The 2pπ level of KF²⁷⁺ at R = 0.25 bohr

An electron in ℝ³ has H = −½Δ − 19/r_A − 9/r_B in atomic units, with A and B fixed 0.25 apart. In ξ = (r_A+r_B)/0.25 and η = (r_B−r_A)/0.25, 2pπ has axial angular momentum m = 1, no node in ξ and no node in η. We enclose the 2pπ eigenvalue E.

Bounds are rounded outwards (lower ones down, upper ones up). Gaps and percentages come from the printed numbers, unless stated otherwise.

At R = 0 the level is the 2p state of charge 28, at −98. At large R, 2pπ becomes A's n = 2 parabolic state with n₁ = 0, n₂ = 0, at −361/8.

With E = −32p², 2r_Ar_B(H−E) splits into
X = −∂(ξ²−1)∂ + 1/(ξ²−1) + p²(ξ²−1) − 7ξ on ξ > 1 and Y = −∂(1−η²)∂ + 1/(1−η²) + p²(1−η²) − 2.5η on |η| < 1.
Let α be X's lowest eigenvalue, and β Y's lowest. Both grow with p, and they cancel at the p of 2pπ. So any p and λ with α ≥ λ ≥ −β prove E ≥ −32p², and the reverse inequalities prove the reverse.

For a lower bound take p = 1.545 and λ = −3.45, and put ν = 7/2p = 700/309 and x = 3.09(ξ−1). Expand in Laguerre functions, f = √x e^(−x/2) Σ cₖLₖ⁽¹⁾(x), whose squared norms go as the binomials C(k+1,1). X is the diagonal 6.18(k+1) − ν(ν−1) − 7, plus D†D with D = x d/dx + x/2 − 391/309, minus 1.545/(x+6.18). D†D is a sum of squares that link neighbouring k. The last term is −1/4 plus more squares, since f²x/(x+6.18) is the minimum of (f−d)² + xd²/6.18 over a second series d with coefficients dₖ. Dropping the squares that reach k ≥ 2 can only lower X + 3.45. It leaves a diagonal tail ≥ 11.8 and this form, exact in the proof and rounded here:
−0.4865c₀² + 11.39c₁² + (0.7654c₀ + 2c₁)² + 0.25(c₀ − d₀)² + 0.5(c₁ − d₁)² + 0.08091(d₀ − d₁)².
Gaussian elimination, here and below on the exact form, gives the pivots 0.331 (d₀), 0.160 (c₀), 0.538 (d₁), 1.26 (c₁). Each negative one counts an eigenvalue under λ, and with no negative pivot, α ≥ −3.45.

On series Σ (2l+1)uₗPₗ⁽¹⁾(η) of associated Legendre functions, Y − 3.45 has the form Σ C(l+1,2)[(2l+1)(l²+l−5.95)uₗ² + 2.5(l+2)(uₗ−uₗ₊₁)² + 2.387025(l+2)(l+3)(uₗ−uₗ₊₂)²/(2l+3)]. Dropping the squares that reach l ≥ 5 leaves a tail ≥ 24.05 and this symmetric 4×4 band matrix:
l | diagonal | to l+1 | to l+2 | pivot
1 | 1.379 | −7.5 | −5.729 | 1.38
2 | 58.71 | −30 | −20.46 | 17.9
3 | 364.8 | −75 | – | 132
4 | 1360 | – | – | 1178
With no negative pivot, β ≥ 3.45 and E ≥ −32(1.545)² ≥ −76.4.

For an upper bound keep every square, but set the coefficients with k ≥ 2 or l ≥ 5 to zero, which can only raise α and β. At p = 1.53, λ = −3.5 and ν = 350/153, X + 3.5 gives
−0.5754c₀² + 11.09c₁² + (0.7876c₀ + 2c₁)² + 2(−0.2124c₁)² + 0.25(c₀ − d₀)² + 0.5(c₁ − d₁)² + 0.08170(d₀ − d₁)² + 0.2451d₁²,
which is about −1.1 at (d₀, c₀, d₁, c₁) = (5, 7, 0, −1), so α < −3.5. Y − 3.5 gives Σ C(l+1,2)[(2l+1)(l²+l−6)uₗ² + 2.5(l+2)(uₗ−uₗ₊₁)² + 2.3409(l+2)(l+3)(uₗ−uₗ₊₂)²/(2l+3)], which is about −5.8 at (u₁, u₂, u₃, u₄) = (26, 4, 1, 0). So β < 3.5 and E < −74.9.

Keeping N Laguerre and L Legendre terms, and tuning p, gives these bounds on E. The spreads are the distances between the two bounds on α, and on β, at the true p.
N | L | α spread | β spread | lower | upper | gap/(−E) | time
0 | 0 | – | – | −153 | none | – | 5 ms
2 | 2 | 0.001 | 2 | −107 | −74 | 44% | 6 ms
2 | 4 | 0.001 | 0.01 | −75.84 | −75.72 | 0.16% | 6 ms
2 | 6 | 0.001 | 6×10⁻⁶ | −75.733 | −75.722 | 0.015% | 6 ms
3 | 6 | 3×10⁻⁵ | 6×10⁻⁶ | −75.72541 | −75.72508 | 0.00044% | 6 ms
4 | 8 | 1×10⁻⁶ | 1×10⁻⁹ | −75.725178 | −75.725164 | 1.8×10⁻⁵% | 7 ms
5 | 8 | 1×10⁻⁷ | 1×10⁻⁹ | −75.7251701 | −75.7251689 | 1.6×10⁻⁶% | 7 ms
The first row, with no squares, solves 4p + 3.5/p − 12.25/p² = 7.75. With long cuts but one whole group of squares omitted, the bound is −104 without p²(1−η²) (37% too low), −99.2 without 2.5(1−η) (31% too low), −79.8 without D†D (5.4% too low) and −76.37 without the differences of the dₖ (0.85% too low).

Uncertified, the eigenfunctions of X and Y for 2pπ have ⟨ξ⟩ = 1.785, ⟨ξ²⟩ = 3.477, ⟨η⟩ = 0.285 and ⟨η²⟩ = 0.261. So ⟨1/r_A⟩ = 8(1.785 + 0.285)/(3.477 − 0.261) = 5.15, ⟨1/r_B⟩ = 8(1.785 − 0.285)/(3.477 − 0.261) = 3.73. Their unrounded values give ⟨−½Δ⟩ = 55.8 and, by the virial theorem, dE/dR = 80.

Changing the number of η nodes from 0, cuts that reach a gap of 0.01% before rounding give:
level | ξ, η nodes | p | N | L | E
2pπ | 0, 0 | 1.5 | 3 | 5 | [−75.729, −75.725]
3dπ | 0, 1 | 1.2 | 3 | 6 | [−44.610, −44.607]
4fπ | 0, 2 | 0.89 | 4 | 6 | [−25.122, −25.121]
5gπ | 0, 3 | 0.70 | 5 | 7 | [−15.848, −15.847]
6hπ | 0, 4 | 0.58 | 6 | 7 | [−10.945, −10.943]